Two electrons in a triple well, in one dimension

Two electrons (ħ = m = 1) move in the continuum on the whole line, in the potential v(x) = −4/cosh²((x + 2)/0.75) − 5/cosh²(x/0.75) − 4/cosh²((x − 2)/0.75). They have the softened Coulomb repulsion w(r) = 2/√(r² + 1). E is the lowest singlet, and E′ the lowest triplet.

Bounds, including those on v and orbital energies, are rounded outwards (lower ones down, upper ones up). Tabulated gaps come from the printed numbers.

Cutting the line at ±6 with Neumann conditions can only lower E, and v ≥ −0.001 outside. With one or two electrons out there, their repulsion dropped and the rest bounded as below, the energy is at least −3.630 − 0.001 = −3.631 or −2 × 0.001 = −0.002. So a lower bound for |x| < 6 holds on the whole line, up to −3.631.

Inside the cuts, orbitals 1 to 4 have energies of at least −3.630, −2.764, −2.590, −1.179. Dropping w gives E ≥ −2 × 3.630 = −7.260.

A preliminary trial state gives E ≤ −5.74. Bazley's inequality w ≥ P[P(w + c)⁻¹P]⁻¹P − c holds for any projection P and shift c > 0. If P keeps the orbital products with energy under the cutoff −5.74 + c, all others stay at or above −5.74, and a finite matrix gives the bound. For the orbitals (1,1) alone, ⟨w⟩ ≈ 1.654 would become 1/0.5335 − 0.3 ≈ 1.574 at c = 0.3. The cutoff −5.44 keeps (1,1), (1,2), (1,3) and (2,2), where 1/(w + 0.3) ≈ [[0.534, 0, −0.102, −0.042], [0, 0.753, 0, 0], [−0.102, 0, 0.794, 0.157], [−0.042, 0, 0.157, 0.856]]. From unrounded entries and orbital energies, H becomes [[−5.635, 0, 0.236, 0.052], [0, −5.364, 0, 0], [0.236, 0, −5.182, −0.234], [0.052, 0, −0.234, −4.613]], which gives −5.754. The best trial state's main configurations in the first eight orbitals have these uncertified weights.
orbitals | energy | in that matrix's lowest state | in the best trial state
(1,1) | −2 × 3.630 = −7.260 | 0.8048 | 0.7957
(1,3) | −3.630 − 2.590 = −6.220 | 0.1789 | 0.1844
(2,2) | −2 × 2.764 = −5.528 | 0.0163 | 0.0181
(2,4) | −2.764 − 1.179 = −3.943 | left out | 0.0013
all others | – | under 0.0005 | 0.0005

Rayleigh–Ritz with walls at ±6 gives upper bounds, and gaps are relative to w's effect, 1.51.
c | cutoff | Neumann states | lower | upper | gap | time
0.3 | −5.44 | 4 | −5.754 | −5.739 | 0.99% | 20 ms
2 | −3.74 | 10 | −5.7465 | −5.7435 | 0.20% | 20 ms
5 | −0.74 | 36 | −5.74535 | −5.74496 | 0.026% | 30 ms
10 | 4.26 | 97 | −5.745249 | −5.745211 | 0.0025% | 30 ms
30 | 24.26 | 338 | −5.7452419 | −5.7452401 | 0.00012% | 0.11 s
So −5.7452419 ≤ E ≤ −5.7452401. Even without w, the enclosures of the orbital energies would leave a gap of 9.7×10⁻⁷. Removing one electron leaves one electron in [−3.62906, −3.62905], costing 2.1161801 to 2.1161919.

The same method encloses the other state.
state | bound without w (inside the cuts) | main orbitals and weight | lower | upper | minus E
lowest triplet | −6.394 | (1,2), 95% | −5.4902621 | −5.4902540 | [0.2549780, 0.2549879]

Other repulsions give:
w | E | E′ − E
0.2/√(r² + 1) | [−7.09352, −7.09351] | [0.79610, 0.79612]
0.5/√(r² + 1) | [−6.85009, −6.85008] | [0.69325, 0.69327]
1/√(r² + 1) | [−6.45657, −6.45656] | [0.52882, 0.52884]
3/√(r² + 1) | [−5.18327, −5.18326] | [0.09966, 0.09968]